Kerr modes with pair creation on an infinite decorated chain of three sites per cell

The a are boson annihilation operators, with no limit on the numbers n = a†a. H is the sum of h over all shifts of the site numbers by multiples of 3. Enclose the ground-state energy per cell, e₀, for
  (a) h = −2a₁†a₁ + 2a₂†a₂ − 2a₃†a₃ + 2a₁†²a₁² + a₂†²a₂² + 2a₃†²a₃² − (2a₁a₂ + 4a₁² + 2a₂a₃ + 2a₂a₅ + 4a₃² + h.c.)
  (b) h = 2a₁†a₁ + a₂†a₂ + 2a₃†a₃ + 2a₁†²a₁² + a₂†²a₂² + 2a₃†²a₃² − (2a₁a₂ + 6a₁² + 2a₂a₃ + 4a₂a₅ + 6a₂² + 6a₃² + h.c.)
  (c) h = a₁†a₁ + a₂†a₂ + a₃†a₃ + 3a₁†²a₁² + 2a₂†²a₂² + 3a₃†²a₃² − (6a₁a₂ + 12a₁² + 6a₂a₃ + 2a₂a₅ + 2a₂² + 12a₃² + h.c.)
  (d) h = −4a₁†a₁ − 2a₂†a₂ − 4a₃†a₃ + a₁†²a₁² + 2a₂†²a₂² + a₃†²a₃² − (3a₁a₂ + 8a₁² + 3a₂a₃ + 4a₂a₅ + 4a₂² + 8a₃² + h.c.)

Bounds are rounded outwards (lower ones down, upper ones up). Percentages come from the rounded numbers as printed.

(a) With |A|² = A†A, put each term that changes the n's into a square:
  2|a₁ − a₂†|² = 2 + 2a₁†a₁ + 2a₂†a₂ − (2a₁a₂ + h.c.)
  2|a₂ − a₃†|² = 2 + 2a₂†a₂ + 2a₃†a₃ − (2a₂a₃ + h.c.)
  2|a₂ − a₅†|² = 2 + 2a₂†a₂ + 2a₅†a₅ − (2a₂a₅ + h.c.)
  (4/3)|−3 + a₁²|² = 12 + (4/3)a₁†²a₁² − (4a₁² + h.c.)
  (4/3)|−3 + a₃²|² = 12 + (4/3)a₃†²a₃² − (4a₃² + h.c.)
Since a†²a² = n(n − 1), what is left, up to shifts, is −30 and a function of each whole number n:
  (2/3)n₁(n₁ − 1) − 4n₁ ≥ −8, at n₁ = 3
  n₂(n₂ − 1) − 6n₂ ≥ −12, at n₂ = 3
  (2/3)n₃(n₃ − 1) − 4n₃ ≥ −8, at n₃ = 3
The squares are nonnegative, so adding all this gives e₀ ≥ −58.

For an upper bound, take coherent states with α = (1.8, 1.8, 1.8) in every cell, which replace each a and a† by its α. Then ⟨h⟩ = −2·3.24 + 2·3.24 − 2·3.24 + 2·10.4976 + 10.4976 + 2·10.4976 − 4·3.24 − 8·3.24 − 4·3.24 − 4·3.24 − 8·3.24 = −44.712.

Hence −58 ≤ e₀ ≤ −44.712, a gap of 30% of the trial energy's depth below the vacuum (at 0).

(b) Take
  |2a₁ − a₂†|² = 1 + 4a₁†a₁ + a₂†a₂ − (2a₁a₂ + h.c.)
  (1/3)|2a₂ − 3a₃†|² = 3 + (4/3)a₂†a₂ + 3a₃†a₃ − (2a₂a₃ + h.c.)
  4|a₂ − a₅†|² = 4 + 4a₂†a₂ + 4a₅†a₅ − (4a₂a₅ + h.c.)
  (3/7)|−7 + 2a₁²|² = 21 + (12/7)a₁†²a₁² − (6a₁² + h.c.)
  (6/11)|−11 + a₂²|² = 66 + (6/11)a₂†²a₂² − (6a₂² + h.c.)
  (1/5)|−10 + 3a₃²|² = 20 + (9/5)a₃†²a₃² − (6a₃² + h.c.)
What is left, up to shifts, is −115 and
  (2/7)n₁(n₁ − 1) − 2n₁ ≥ −32/7, at n₁ = 4
  (5/11)n₂(n₂ − 1) − (28/3)n₂ ≥ −158/3, at n₂ = 11
  (1/5)n₃(n₃ − 1) − n₃ ≥ −9/5, at n₃ = 3
So e₀ ≥ −174.0381.

For an upper bound, take coherent states with α = (1.8, 3.2, 1.8) in every cell. Then ⟨h⟩ = 2·3.24 + 10.24 + 2·3.24 + 2·10.4976 + 104.8576 + 2·10.4976 − 4·5.76 − 12·3.24 − 4·5.76 − 8·10.24 − 12·10.24 − 12·3.24 = −158.592.

Hence −174.0381 ≤ e₀ ≤ −158.592, a gap of 9.7% of the trial energy's depth below the vacuum (at 0).

(c) Take
  6|a₁ − a₂†|² = 6 + 6a₁†a₁ + 6a₂†a₂ − (6a₁a₂ + h.c.)
  6|a₂ − a₃†|² = 6 + 6a₂†a₂ + 6a₃†a₃ − (6a₂a₃ + h.c.)
  2|a₂ − a₅†|² = 2 + 2a₂†a₂ + 2a₅†a₅ − (2a₂a₅ + h.c.)
  (12/5)|−5 + a₁²|² = 60 + (12/5)a₁†²a₁² − (12a₁² + h.c.)
  (1/2)|−4 + a₂²|² = 8 + (1/2)a₂†²a₂² − (2a₂² + h.c.)
  (12/5)|−5 + a₃²|² = 60 + (12/5)a₃†²a₃² − (12a₃² + h.c.)
What is left, up to shifts, is −142 and
  (3/5)n₁(n₁ − 1) − 5n₁ ≥ −13, at n₁ = 5
  (3/2)n₂(n₂ − 1) − 15n₂ ≥ −45, at n₂ = 5
  (3/5)n₃(n₃ − 1) − 5n₃ ≥ −13, at n₃ = 5
So e₀ ≥ −213.

For an upper bound, take coherent states with α = (2.2, 2.2, 2.2) in every cell. Then ⟨h⟩ = 4.84 + 4.84 + 4.84 + 3·23.4256 + 2·23.4256 + 3·23.4256 − 12·4.84 − 24·4.84 − 12·4.84 − 4·4.84 − 4·4.84 − 24·4.84 = −185.2752.

Hence −213 ≤ e₀ ≤ −185.2752, a gap of 15% of the trial energy's depth below the vacuum (at 0).

(d) Take
  (1/4)|3a₁ − 4a₂†|² = 4 + (9/4)a₁†a₁ + 4a₂†a₂ − (3a₁a₂ + h.c.)
  (1/2)|3a₂ − 2a₃†|² = 2 + (9/2)a₂†a₂ + 2a₃†a₃ − (3a₂a₃ + h.c.)
  4|a₂ − a₅†|² = 4 + 4a₂†a₂ + 4a₅†a₅ − (4a₂a₅ + h.c.)
  (8/11)|−11 + a₁²|² = 88 + (8/11)a₁†²a₁² − (8a₁² + h.c.)
  (2/3)|−6 + a₂²|² = 24 + (2/3)a₂†²a₂² − (4a₂² + h.c.)
  (8/11)|−11 + a₃²|² = 88 + (8/11)a₃†²a₃² − (8a₃² + h.c.)
What is left, up to shifts, is −210 and
  (3/11)n₁(n₁ − 1) − (25/4)n₁ ≥ −39, at n₁ = 12
  (4/3)n₂(n₂ − 1) − (37/2)n₂ ≥ −147/2, at n₂ = 7
  (3/11)n₃(n₃ − 1) − 6n₃ ≥ −36, at n₃ = 11
So e₀ ≥ −717/2 = −358.5.

For an upper bound, take coherent states with α = (3.5, 2.5, 3.5) in every cell. Then ⟨h⟩ = −4·12.25 − 2·6.25 − 4·12.25 + 150.0625 + 2·39.0625 + 150.0625 − 6·8.75 − 16·12.25 − 6·8.75 − 8·6.25 − 8·6.25 − 16·12.25 = −329.25.

Hence −358.5 ≤ e₀ ≤ −329.25, a gap of 8.9% of the trial energy's depth below the vacuum (at 0).